First stop band for sound in a laminate of two layers

Longitudinal waves cross an infinite laminate of period 1, obeying −(p u′)′ = λ w u with λ = (2πν)². Its layers have thicknesses d = 0.3 and 0.7, moduli p = 5 and 4, and densities w = 12 and 2. Bound the frequencies ν₁ and ν₂ at the edges of the first gap.

Bounds are rounded outwards (lower ones down, upper ones up). Percentages come from the printed numbers, and those after “at least” are rounded down.

The edges are the two lowest antiperiodic eigenvalues λⱼ = 1/xⱼ, and by Hadamard's theorem the period's transfer matrix has (2 + tr T)/4 = Π(1 − λxⱼ). A layer with r = d/p, m = wd and φ² = λrm multiplies (u, pu′) by [[cos φ, r sin φ/φ], [−λm sin φ/φ, cos φ]]. The running product T is a power series with exact rational coefficients, shown here cut short and rounded:

through layer | r | m | T₁₁ | T₁₂ | T₂₁ | T₂₂
1 | 0.06 | 3.6 | 1 − 0.108λ + 0.001944λ² | 0.06 − 0.00216λ | −3.6λ + 0.1296λ² | 1 − 0.108λ + 0.001944λ²
2 | 0.175 | 1.4 | 1 − 0.8605λ + 0.066080λ² | 0.235 − 0.035556λ | −5λ + 0.77897λ² | 1 − 0.3145λ + 0.024129λ²

The full, unrounded product has
(2 + tr T)/4 ≈ 1 − 0.29375 λ + 0.02255227 λ² − 0.0006924202 λ³ + 1.138891×10⁻⁵ λ⁴ − 1.165576×10⁻⁷ λ⁵ + …

The xⱼ are the Green's operator's eigenvalues, all positive, and Newton's identities give its traces sₙ = Σ xⱼⁿ:
s₁ = Σr Σm/4 = 0.235×5/4 = 0.29375
s₂ ≈ 0.29375 s₁ − 0.02255227 × 2 ≈ 0.04118452
s₃ ≈ 0.29375 s₂ − 0.02255227 s₁ + 0.0006924202 × 3 ≈ 0.007550484
s₄ ≈ 0.29375 s₃ − 0.02255227 s₂ + 0.0006924202 s₁ − 1.138891×10⁻⁵ × 4 ≈ 0.001446993
s₅ ≈ 0.29375 s₄ − 0.02255227 s₃ + 0.0006924202 s₂ − 1.138891×10⁻⁵ s₁ + 1.165576×10⁻⁷ × 5 ≈ 0.0002805279

Since x₁ ≤ s₁, ν₁ ≥ 0.293 (Lyapunov, Krein). The ratio sₙ/sₙ₋₁ bounds x₁ from below, being a weighted mean of the xⱼ. Likewise the roots of (s₃ − xs₂)(s₅ − xs₄) = (s₄ − xs₃)² are Ritz values, and bound x₁ and x₂ from below. From these s₂ to s₅, x² − 0.243008x + 0.00941702 ≈ 0, so x₁ ≥ 0.19462 and x₂ ≥ 0.0483. Each leaves less of s₅ for the other: x₁⁵ + x₂⁵ ≤ s₅, with x₂ ≤ x₁, gives x₁ ≤ 0.19477 and x₂ ≤ 0.0667. The exact traces confirm all four. Without rounding, in terms of ν = 1/(2π√x), and ending at other traces, against a true gap of about 0.3204 (uncertified, from the roots of 2 + tr T):

last trace | ν₁ | ν₂ | share of the gap proved
1 | ≥ 0.293 | ≥ 0.415 | none
2 | [0.353, 0.426] | ≥ 0.420 | none
3 | [0.359, 0.372] | ≥ 0.476 | 32.5%
4 | [0.3603, 0.3623] | [0.536, 0.994] | 54.2%
5 | [0.36063, 0.36077] | [0.617, 0.724] | 80.0%
6 | [0.3606579, 0.3606660] | [0.661, 0.690] | 93.7%
7 | [0.3606597, 0.3606603] | [0.6763, 0.6828] | 98.5%
8 | [0.3606598, 0.3606600] | [0.6799, 0.6815] | 99.6%
9 | [0.3606599, 0.3606600] | [0.68079, 0.68112] | 99.9%

Nine traces take 31 ms and forbid 0.3606600 < ν < 0.68079, a band 61% as wide as its central frequency. By their upper bounds, the two edges supply at least 66% and 18% of s₁, and 97% and 2.1% of s₃. The travel time is Σ√(rm) ≈ 0.465 + 0.495, so Bragg's condition gives ν ≈ 0.521, inside the gap.